Local energies for the Bose–Hubbard model on a graph of seven sites and 15 bonds

The bonds ⟨ij⟩ are 1–2, 1–3, 1–4, 1–5, 2–3, 2–5, 2–6, 3–4, 3–6, 4–5, 4–6, 4–7, 5–6, 5–7, 6–7. N bosons have H = −Σ t(bᵢ†bⱼ + bⱼ†bᵢ) + Σ U nᵢ(nᵢ − 1)/2. Enclose the lowest eigenvalue E₀ for
  (a) N = 2; t = 1; U = 8
  (b) N = 2; t = 1; U = −2
  (c) N = 2; t = 2; U = 3

Bounds are rounded outwards (lower ones down, upper ones up). Percentages come from the rounded numbers as printed.

(a) Use the symmetric wavefunction ψ of the N positions, labelled by the sites' occupations. A hop from a site with n bosons then carries a factor n. No off-diagonal element is positive, so by Perron–Frobenius some ground state is nonnegative and has every symmetry. Up to the site permutations (1 2 3)(4 5 6) and (1 2)(4 6), the amplitudes (with their weights) are ψ₁ on 2000000 (3), ψ₂ on 1100000 (6), ψ₃ on 1001000 (12), ψ₄ on 1000010 (6), ψ₅ on 1000001 (6), ψ₆ on 0002000 (3), ψ₇ on 0001100 (6), ψ₈ on 0001001 (6), ψ₉ on 0000002 (1). The weight w counts the configurations that share an amplitude, times N!/Π nᵢ!. H is symmetric for the squared norm Σ wψ², and ⟨H⟩ = Σ wψ(Hψ)/Σ wψ². On the amplitudes, H acts as
  (Hψ)₁ = 8ψ₁ − 4ψ₂ − 4ψ₃
  (Hψ)₂ = −2ψ₁ − 2ψ₂ − 2ψ₃ − 2ψ₄
  (Hψ)₃ = −ψ₁ − ψ₂ − 2ψ₃ − 2ψ₄ − ψ₅ − ψ₆ − ψ₇
  (Hψ)₄ = −2ψ₂ − 4ψ₃ − ψ₅ − 2ψ₇
  (Hψ)₅ = −2ψ₃ − ψ₄ − 2ψ₅ − 2ψ₈
  (Hψ)₆ = −4ψ₃ + 8ψ₆ − 4ψ₇ − 2ψ₈
  (Hψ)₇ = −2ψ₃ − 2ψ₄ − 2ψ₆ − 2ψ₇ − 2ψ₈
  (Hψ)₈ = −2ψ₅ − ψ₆ − 2ψ₇ − 2ψ₈ − ψ₉
  (Hψ)₉ = −6ψ₈ + 8ψ₉
The row sums are 0, −8, −9, −9, −7, −2, −10, −8, 2, so E₀ ≥ −10 (Gershgorin).

For any positive ψ, the lowest level is a weighted average of the entry-by-entry ratios Hψ/ψ, as the overlap of ψ with that nonnegative ground state shows. So the least ratio is a lower bound (Barta), while ⟨H⟩ is an upper bound. ψ = (2, 3, 3, 3, 2, 2, 3, 2, 1) gives Hψ = (−8, −22, −24, −26, −17, −12, −26, −17, −4), with ratios of about −4, −7.33, −8, −8.67, −8.5, −6, −8.67, −8.5, −4. The least gives E₀ ≥ −26/3 ≥ −8.6667, and ⟨H⟩ = (−48 − 396 − 864 − 468 − 204 − 72 − 468 − 204 − 4)/(12 + 54 + 108 + 54 + 24 + 12 + 54 + 24 + 1) = −2728/343 ≤ −7.9533.

ψ = (6, 10, 12, 13, 10, 8, 14, 10, 4) gives Hψ = (−40, −82, −98, −106, −77, −60, −114, −80, −28), with ratios of about −6.67, −8.2, −8.17, −8.15, −7.7, −7.5, −8.14, −8, −7. The least gives E₀ ≥ −41/5 = −8.2, and ⟨H⟩ = (−720 − 4920 − 14112 − 8268 − 4620 − 1440 − 9576 − 4800 − 112)/(108 + 600 + 1728 + 1014 + 600 + 192 + 1176 + 600 + 16) ≤ −8.0490.

Hence −8.2 ≤ E₀ ≤ −8.0490, a gap of 1.9% of the trial energy's depth below the best unsymmetrized configuration (at 0). Numerically (uncertified) E₀ ≈ −8.0552, so the lower bound has 96% of the slack.

(b) Now
  (Hψ)₁ = −2ψ₁ − 4ψ₂ − 4ψ₃
  (Hψ)₂ = −2ψ₁ − 2ψ₂ − 2ψ₃ − 2ψ₄
  (Hψ)₃ = −ψ₁ − ψ₂ − 2ψ₃ − 2ψ₄ − ψ₅ − ψ₆ − ψ₇
  (Hψ)₄ = −2ψ₂ − 4ψ₃ − ψ₅ − 2ψ₇
  (Hψ)₅ = −2ψ₃ − ψ₄ − 2ψ₅ − 2ψ₈
  (Hψ)₆ = −4ψ₃ − 2ψ₆ − 4ψ₇ − 2ψ₈
  (Hψ)₇ = −2ψ₃ − 2ψ₄ − 2ψ₆ − 2ψ₇ − 2ψ₈
  (Hψ)₈ = −2ψ₅ − ψ₆ − 2ψ₇ − 2ψ₈ − ψ₉
  (Hψ)₉ = −6ψ₈ − 2ψ₉
The row sums are −10, −8, −9, −9, −7, −12, −10, −8, −8, so E₀ ≥ −12.

ψ = (5, 4, 4, 4, 3, 6, 5, 4, 4) gives Hψ = (−42, −34, −39, −37, −26, −56, −46, −34, −32), with ratios of about −8.4, −8.5, −9.75, −9.25, −8.67, −9.33, −9.2, −8.5, −8. The least gives E₀ ≥ −39/4 = −9.75, and ⟨H⟩ = (−630 − 816 − 1872 − 888 − 468 − 1008 − 1380 − 816 − 128)/(75 + 96 + 192 + 96 + 54 + 108 + 150 + 96 + 16) = −8006/883 ≤ −9.0668.

ψ = (12, 10, 11, 11, 7, 16, 13, 9, 8) gives Hψ = (−108, −88, −102, −97, −65, −146, −120, −82, −70), with ratios of about −9, −8.8, −9.27, −8.82, −9.29, −9.125, −9.23, −9.11, −8.75. The least gives E₀ ≥ −65/7 ≥ −9.2858, and ⟨H⟩ = (−3888 − 5280 − 13464 − 6402 − 2730 − 7008 − 9360 − 4428 − 560)/(432 + 600 + 1452 + 726 + 294 + 768 + 1014 + 486 + 64) ≤ −9.1021.

Hence −9.2858 ≤ E₀ ≤ −9.1021, a gap of 2.6% of the trial energy's depth below the best unsymmetrized configuration (at −2). Numerically E₀ ≈ −9.1069, so the lower bound has 97% of the slack.

(c) Now
  (Hψ)₁ = 3ψ₁ − 8ψ₂ − 8ψ₃
  (Hψ)₂ = −4ψ₁ − 4ψ₂ − 4ψ₃ − 4ψ₄
  (Hψ)₃ = −2ψ₁ − 2ψ₂ − 4ψ₃ − 4ψ₄ − 2ψ₅ − 2ψ₆ − 2ψ₇
  (Hψ)₄ = −4ψ₂ − 8ψ₃ − 2ψ₅ − 4ψ₇
  (Hψ)₅ = −4ψ₃ − 2ψ₄ − 4ψ₅ − 4ψ₈
  (Hψ)₆ = −8ψ₃ + 3ψ₆ − 8ψ₇ − 4ψ₈
  (Hψ)₇ = −4ψ₃ − 4ψ₄ − 4ψ₆ − 4ψ₇ − 4ψ₈
  (Hψ)₈ = −4ψ₅ − 2ψ₆ − 4ψ₇ − 4ψ₈ − 2ψ₉
  (Hψ)₉ = −12ψ₈ + 3ψ₉
The row sums are −13, −16, −18, −18, −14, −17, −20, −16, −9, so E₀ ≥ −20.

ψ = (4, 4, 5, 5, 4, 5, 6, 4, 3) gives Hψ = (−60, −72, −86, −88, −62, −89, −100, −72, −39), with ratios of about −15, −18, −17.2, −17.6, −15.5, −17.8, −16.67, −18, −13. The least gives E₀ ≥ −18, and ⟨H⟩ = (−720 − 1728 − 5160 − 2640 − 1488 − 1335 − 3600 − 1728 − 117)/(48 + 96 + 300 + 150 + 96 + 75 + 216 + 96 + 9) = −3086/181 ≤ −17.0497.

ψ = (10, 11, 13, 13, 9, 13, 15, 10, 6) gives Hψ = (−162, −188, −220, −226, −154, −225, −256, −174, −102), with ratios of about −16.2, −17.09, −16.92, −17.38, −17.11, −17.31, −17.07, −17.4, −17. The least gives E₀ ≥ −87/5 = −17.4, and ⟨H⟩ = (−4860 − 12408 − 34320 − 17628 − 8316 − 8775 − 23040 − 10440 − 612)/(300 + 726 + 2028 + 1014 + 486 + 507 + 1350 + 600 + 36) ≤ −17.0851.

Hence −17.4 ≤ E₀ ≤ −17.0851, a gap of 1.8% of the trial energy's depth below the best unsymmetrized configuration (at 0). Numerically E₀ ≈ −17.0896, so the lower bound has 99% of the slack.